The mean repulsion in the lowest ²D level of Si¹¹⁺, from bounds on energies

Si¹¹⁺ has three electrons around a clamped point nucleus of charge Z = 14. In the continuum, H = Σᵢ(pᵢ²/2 − 14/rᵢ) + Σᵢ<ⱼ 1/rᵢⱼ hartree. The sector ²D has spin 1/2, L = 2 and even parity, with multiplets at E₁ ≤ E₂ ≤ …. Enclose the mean of A = Σᵢ<ⱼ 1/rᵢⱼ in the exact state at E₁.

Bounds are rounded outwards (lower ones down, upper ones up), with the last percentage rounded down. Widths and that percentage come from the printed numbers.

Let E(s) be the lowest ²D level of H + sA. Using the exact state as a trial function for it gives E(s) ≤ E₁ + s⟨A⟩. So an upper bound on E₁ and a lower bound on E(s) confine ⟨A⟩, from below if s > 0 and from above if s < 0. With 300 Gaussians exp(−Σ aᵢⱼ rᵢ·rⱼ) times (uₓ + iu_y)(vₓ + iv_y), with u and v linear in the rᵢ, projected on ²D, E₁ ≤ −195.41119. That state has ⟨A⟩ = 11.101, which isn't a bound. A separate calculation gives E₁ ≥ −195.413 and E₂ ≥ −191.912.

The free step is s = −1, where the sector begins with 1s²3d at −206.889. It gives ⟨A⟩ ≤ 11.478. For comparison, unscreened orbitals (1s²3d) have, in Slater integrals, F⁰(1s,1s) + 2F⁰(1s,3d) − G²(1s,3d)/5 = (5/8 + 1819/8192 − 81/327680)Z ≈ 0.8468Z = 11.855.

Smaller steps need Temple's inequality, and so a lower bound ρ on the second level of H + sA. For s > 0, A ≥ 0 lets ρ stay at −191.912. For s < 0, H + sA = (1 − |s|)H + |s|(H − A), so ρ = −191.912(1 − |s|) − 206.889|s| will do. We reoptimize the Gaussians for each s, and use the form of the inequality that weights the residual by inverse kinetic energy, in ball arithmetic. The sixth column is the width of E(s)'s enclosure divided by the size of s.
s | ρ | E(s) ≤ | E(s) ≥ | ⟨A⟩ | width per step | seconds
−0.1 | −193.410 | −196.52503 | −196.52616 | ≤ 11.1497 | 0.011 | 30
−0.03 | −192.362 | −195.74456 | −195.74563 | ≤ 11.1480 | 0.036 | 31
−0.01 | −192.062 | −195.52224 | −195.52330 | ≤ 11.211 | 0.11 | 28
−0.003 | −191.957 | −195.44450 | −195.44555 | ≤ 11.454 | 0.35 | 28
0.003 | −191.912 | −195.37790 | −195.37895 | ≥ 10.746 | 0.35 | 30
0.01 | −191.912 | −195.30023 | −195.30131 | ≥ 10.988 | 0.11 | 29
0.03 | −191.912 | −195.07851 | −195.07968 | ≥ 11.0503 | 0.039 | 30
0.1 | −191.912 | −194.30489 | −194.30645 | ≥ 11.0474 | 0.016 | 29

The best steps are 0.03 and −0.03, so 11.0503 ≤ ⟨A⟩ ≤ 11.1480, a width of 0.88% of 11.101. At s = 0 the same inequality gives E₁ ≥ −195.41224, a width of only 0.0011. The upper bounds at s = 0 and ±0.1 bend as −0.38s², so a step costs about 0.38|s| + 0.0011/|s|. That is least at |s| = 0.054, where the two sides add up to 0.082, against the actual 0.098.

With −195.41224 ≤ E₁ ≤ −195.41119, the virial theorem 2E₁ = ⟨A⟩ − 14⟨Σ1/rᵢ⟩ puts ⟨Σ1/rᵢ⟩ in [28.7051, 28.7124], against 29.56 without repulsion. By Jensen's inequality the mean distance between two electrons is at least 3/11.1480 ≥ 0.269, and the trial state's is 0.642. The unscreened 11.855 is at least 6.3% too high.